Stretching zero-point energy of fluorostannane

Consider the 4 bonds of fluorostannane (SMILES [F][SnH3]), leaving out all other motion: 1 is Sn–F (1.953 Å, a = 1.65 Å⁻¹); 2, 3 and 4 are Sn–H (1.715 Å, a = 1.32 Å⁻¹). With Δrᵢ a bond's extension and aᵢ its Morse parameter, let xᵢ = aᵢΔrᵢ ∈ ℝ, pᵢ = −i∂/∂xᵢ and yᵢ = 1 − exp(−xᵢ). Wilson's kinetic matrix and B3LYP/def2-SVP force constants, rounded and without couplings under 0.4%, give symmetric matrices g and f. In cm⁻¹, H = p·gp + y·fy, with

p·gp = 2.8p₁² + 29.4(p₂² + p₃² + p₄²) − 0.16(p₁p₂ + p₁p₃ + p₁p₄),
y·fy = 34700y₁² + 31600(y₂² + y₃² + y₄²) + 970(y₁y₂ + y₁y₃ + y₁y₄).

Bound its lowest eigenvalue E. All claims are about this model, not about experiment.

Bounds, including any figure marked "at least", are rounded outwards (lower ones down, upper ones up); within lower bounds, ε and d·η/2 are rounded up, and the bonds' energies down, while the full N is shrunk slightly. The percentages below come from the printed numbers.

Uncoupled, each bond would be a Morse oscillator with energy √(gᵢᵢfᵢᵢ) − gᵢᵢ/4, in all 311.004989 + 3·956.517211 = 3180.556622. Since |2gᵢⱼpᵢpⱼ| ≤ ε(gᵢᵢpᵢ² + gⱼⱼpⱼ²) for ε = |gᵢⱼ|/√(gᵢᵢgⱼⱼ), and likewise for f, paying for the cross terms leaves the shares (0.973, 0.991, 0.991, 0.991) of the gᵢᵢ and (0.955, 0.985, 0.985, 0.985) of the fᵢᵢ. So E ≥ 299.78 + 3·945.01 = 3134.81, and with one quantum in bond 1 the next level is at least 3730.31.

Completing a square with any vector field F(x) gives p·gp ≥ div F − F·g⁻¹F. Take F = N(y − η) for a matrix N with diagonal d, so that div F = Σdᵢ(1 − yᵢ), and put η = f⁻¹d/2. What remains is a quadratic form, and

E ≥ tr N − d·η/2 whenever f − Nᵀg⁻¹N ⪰ 0.

For N = diag(306.8, 962, 962, 962) that matrix has the pivots 1080, 83.4, 65.2, 15.2, and E ≥ 3192.8 − 22.47. The choice N = √(gf) makes the matrix vanish. Its trace is half the sum of the harmonic frequencies 623.2, 1927.6, 1927.7, 1927.7, which before their rounding is at least 3203.11208. It has d = (311.56, 963.85, 963.85, 963.85) and η = (0.00385, 0.0152, 0.0152, 0.0152), whose unrounded values give d·η/2 ≤ 22.56391. A rounded version that passes the test exactly is N = [311.55, −0.92, −0.92, −0.92; 9, 963.84, −0.02, −0.02; 9, −0.02, 963.84, −0.02; 9, −0.02, −0.02, 963.84], which gives 3180.506.

From above, take the product of exp(−bᵢ(1 − mᵢ)xᵢ + bᵢyᵢ), with b = (111.3, 32.78, 32.78, 32.78) and means ⟨y⟩ = m = (0.00385, 0.0152, 0.0152, 0.0152). Its energy is 1578.845 (kinetic) + 1579.309 (variances) + 22.587 (m·fm). Ritz's method multiplies it by polynomials in y. Each distance below is to the best opposite bound, 3180.548644 or 3180.548645, relative to the anharmonic correction 22.56391.

method | bound | distance | time
N diagonal | ≥ 3170.33 | 45% | 20 ms
N full (16 entries) | ≥ 3180.54817 | 0.0021% | 6 ms
degree 0 (1 function) | ≤ 3180.75 | 0.89% | 20 ms
degree 2 (15 functions) | ≤ 3180.5507 | 0.0091% | 20 ms
degree 4 (70 functions) | ≤ 3180.548647 | 1.3×10⁻⁵% | 30 ms
degree 6 (210 functions) | ≤ 3180.548645 | 4.4×10⁻⁶% | 50 ms

Temple's inequality, with the variance 7.303×10⁻⁵ at degree 6 and the next level's bound 3730.31, gives E ≥ 3180.548644. That beats the full N. So 3180.548644 ≤ E ≤ 3180.548645 for fluorostannane, and the uncoupled value is too high by at least 0.0079.

Forcing some entries of N to zero, and maximizing its trace again, shows what the 2 kinds of pair with the largest |NᵢⱼNⱼᵢ| are worth; the loss is the fall in the lower bound. Couplings are relative to the geometric mean of the diagonal, and the correlation of the y's is the Ritz state's.

pairs | bonds | in g | in f | correlation | loss
(1,2) (1,3) (1,4) | Sn–F, Sn–H | −0.009 | 0.015 | −0.010 | 5.5
(2,3) (2,4) (3,4) | Sn–H, Sn–H | 0 | 0 | 7×10⁻⁵ | <0.3

For other masses, recalculate the full N, and the Ritz value at degree 6 with b and m adapted to the new g. A deuteron on bond 2 makes g₂₂ = 14.84 and 2905.0856 ≤ E ≤ 2905.0862.

Gaps and ratios use the printed bounds unless stated. Intermediate decimals and uncertified values are each rounded from full precision. The final lower bound is from Temple's inequality. The rounded N that is printed proves less.